LiB⁷⁺ at a bond length of 1, 3pπ state: a lower bound for an excited state, by cutting at its nodes

An electron moves around two fixed nuclei on the z axis: A, of charge 5, at z = −0.5, and B, of charge 3, at z = 0.5. The boron nucleus is A, not B. The electron's distances are a from A and b from B. In atomic units, without the constant Coulomb energy between A and B,
  H = −∇²/2 + V, with V = −5/a − 3/b.
Use the prolate spheroidal coordinates λ = a + b and μ = a − b, and let p = λ² − μ², so that λ ≥ 1, −1 ≤ μ ≤ 1 and V = 4μ/p − 16λ/p. The eigenfunctions with angular momentum 1 about the axis can be taken to be (x + iy) times a function of λ times a function of μ. E is the energy of the one with one node in λ and no nodes in μ, named here by its united-atom limit. Numerically, E ≈ −2.86397 (computed). The task is to prove E ≥ −2.87 without a basis set.

With the factor x + iy taken out, 0.5p(H + 2.87) acts as the sum of
  L = −(λ² − 1)∂²/∂λ² − 4λ∂/∂λ + 1.435λ² − 8λ and
  M = −(1 − μ²)∂²/∂μ² + 4μ∂/∂μ + 2μ − 1.435μ².
Let F be L's eigenvalue with one node, and G be M's with no nodes. If −2.87 is replaced by a higher energy, F + G falls, because p > 0, and it vanishes at E. So the claim is that F + G ≥ 0. Numerically F ≈ 0.5458 and G ≈ −0.5216, so the two lower bounds can afford to lose 0.0242 between them.

To bound an eigenvalue with n nodes, cut the range at any n points. Vanishing there is n conditions, so by the min–max principle the eigenvalue is at least the lowest of the pieces' own lowest eigenvalues, for functions that vanish at the cuts. Nothing is lost if the cuts are at the true nodes. By Barta's inequality, a piece's lowest eigenvalue is at least the infimum of w = Lφ/φ, or Mφ/φ, for any smooth φ that is positive inside it. Take φ to be exp(−S) times a factor that vanishes at the cuts, with separate coefficients in S on each piece. Each round works on one variable, and first tries moving its cuts, if any are free to move. If there are none, or that wins back too little of the loss, it adds a term instead. The terms to try are drawn at random from a short list, with some constants sized from the computed mean of λ on its outermost piece. They are judged by the total over the pieces, since moving the cuts can share out a gain. Optimized values are only computed. The losses come from the printed numbers, as does the final percentage, which is rounded up.

A hydrogen-like 3p orbital with this energy has its radial node at r ≈ 0.835. At that distance from the axis in the midplane, λ = √(1 + 4r²), so first cut at λ = 1.9. With only λ in S, some piece has no bound (computed), so include ln(λ) too.
On 1 ≤ λ ≤ 1.9, with φ = (1.9 − λ) exp(−αλ − β ln(λ)),
  w = −β(λ² − 1)/λ² + 4β + (4α − 8)λ + 1.435λ² − 2β(λ² − 1)/(λ(1.9 − λ)) − 2α(λ² − 1)/(1.9 − λ) + 4λ/(1.9 − λ) − (β/λ + α)²(λ² − 1).
The best choice is α ≈ 1.46 and β ≈ −0.074, for which inf w ≈ 3.4.
On λ ≥ 1.9, with φ = (λ − 1.9) exp(−αλ − β ln(λ)),
  w = −β(λ² − 1)/λ² + 4β + (4α − 8)λ + 1.435λ² + 2β(λ² − 1)/(λ(λ − 1.9)) + 2α(λ² − 1)/(λ − 1.9) − 4λ/(λ − 1.9) − (β/λ + α)²(λ² − 1).
The best choice is α ≈ 0.914 and β ≈ 1.03, for which inf w ≈ −2.7.

μ needs no cut.
On −1 ≤ μ ≤ 1, with φ = exp(−αμ),
  w = −α²(1 − μ²) + (2 − 4α)μ − 1.435μ².
The best choice is α ≈ 0.500, for which inf w ≈ −1.43.

Round 1. The bounds lose 3.2 on F and 0.91 on G, so work on F. The lowest piece is λ ≥ 1.9. A piece's level rises as it shrinks, so adjust the cut numerically, towards equal bounds. Rounded, the new cut is at λ = 2.2842, and inf w on the pieces is 0.5289 and 0.5284.

Round 2. The bounds lose 0.017 on F and 0.91 on G, so work on G. The best S is about 0.5μ, for which w is −1.21, −0.55, −0.25, −0.44 and −1.01 at μ = −0.9, −0.5, 0, 0.4 and 0.8. Try another term in S:
  term | inf w
  ln(2 + μ) | −0.708
  μ⁴ | −0.779
  μ³ | −1.435
  μ⁶ | −0.919
Keep ln(2 + μ), so that S = αμ + β ln(2 + μ).

Round 3. The bounds lose 0.017 on F and 0.19 on G, so work on G. The best S is about −0.015μ + ln(2 + μ), for which w is −0.05, −0.71, −0.49, −0.35 and −0.50 at μ = −0.9, −0.5, 0, 0.4 and 0.8. Try another term in S:
  term | inf w
  1/(2 + μ) | −0.6031
  μ² | −0.5380
  1/(2 − μ) | −0.5514
  ln(2 − μ) | −0.5388
Keep μ², so that S = αμ + β ln(2 + μ) + γμ².

Round 4. The bounds lose 0.017 on F and 0.016 on G, so work on F. An attempt to move the cut gains little. The piece whose bound is furthest below its own computed level is λ ≥ 2.2842, where the best S is about 1.18125λ − 0.224 ln(λ), for which w is 0.598, 0.557, 0.537, 1.202 and 6.047 at λ = 2.4, 3.2, 4.8, 8.7 and 16.5. Try another term in S:
  term | inf w on each piece
  ln(5 + λ) | 0.5386, 0.5422
  1/(1 + λ) | 0.5388, 0.5434
  1/λ | 0.5399, 0.5527
Keep 1/λ, which has the highest total, so that S = αλ + β ln(λ) + γ/λ.

Round 5. The bounds lose 0.0059 on F and 0.016 on G, so work on G. The best S is about 0.63953μ − 0.2093 ln(2 + μ) − 0.147μ², for which w is −0.512, −0.529, −0.528, −0.500 and −0.508 at μ = −0.9, −0.5, 0, 0.4 and 0.8. Try another term in S:
  term | inf w
  ln(1 + μ²) | −0.5299
  1/(2 + μ) | −0.5242
  μ³ | −0.5219
Keep μ³, so that S = αμ + β ln(2 + μ) + γμ² + δμ³.

The bounds are now about 0.5399 and −0.5219, whose sum is safely positive. So it is enough to prove F ≥ 0.53 and G ≥ −0.53. On each piece, try subsets of the terms, and keep the fewest that leave room for rounding. Round their coefficients one at a time, optimizing the rest again. With these rounded coefficients, each piece's inequality is one for a polynomial on an interval, and is proved by Bernstein subdivision:
  1 ≤ λ ≤ 2.2842: φ = (2.2842 − λ) exp(−S) with S = 1.18λ − 0.26 ln(λ) − 0.08/λ gives w ≥ 0.53
  λ ≥ 2.2842: φ = (λ − 2.2842) exp(−S) with S = 1.191λ − 0.29 ln(λ) − 0.1/λ gives w ≥ 0.53
  −1 ≤ μ ≤ 1: φ = exp(−S) with S = 0.54μ − 0.115μ² − 0.014μ³ gives w ≥ −0.53
Hence F + G ≥ 0, and E ≥ −2.87, which is within 0.22% of the computed E.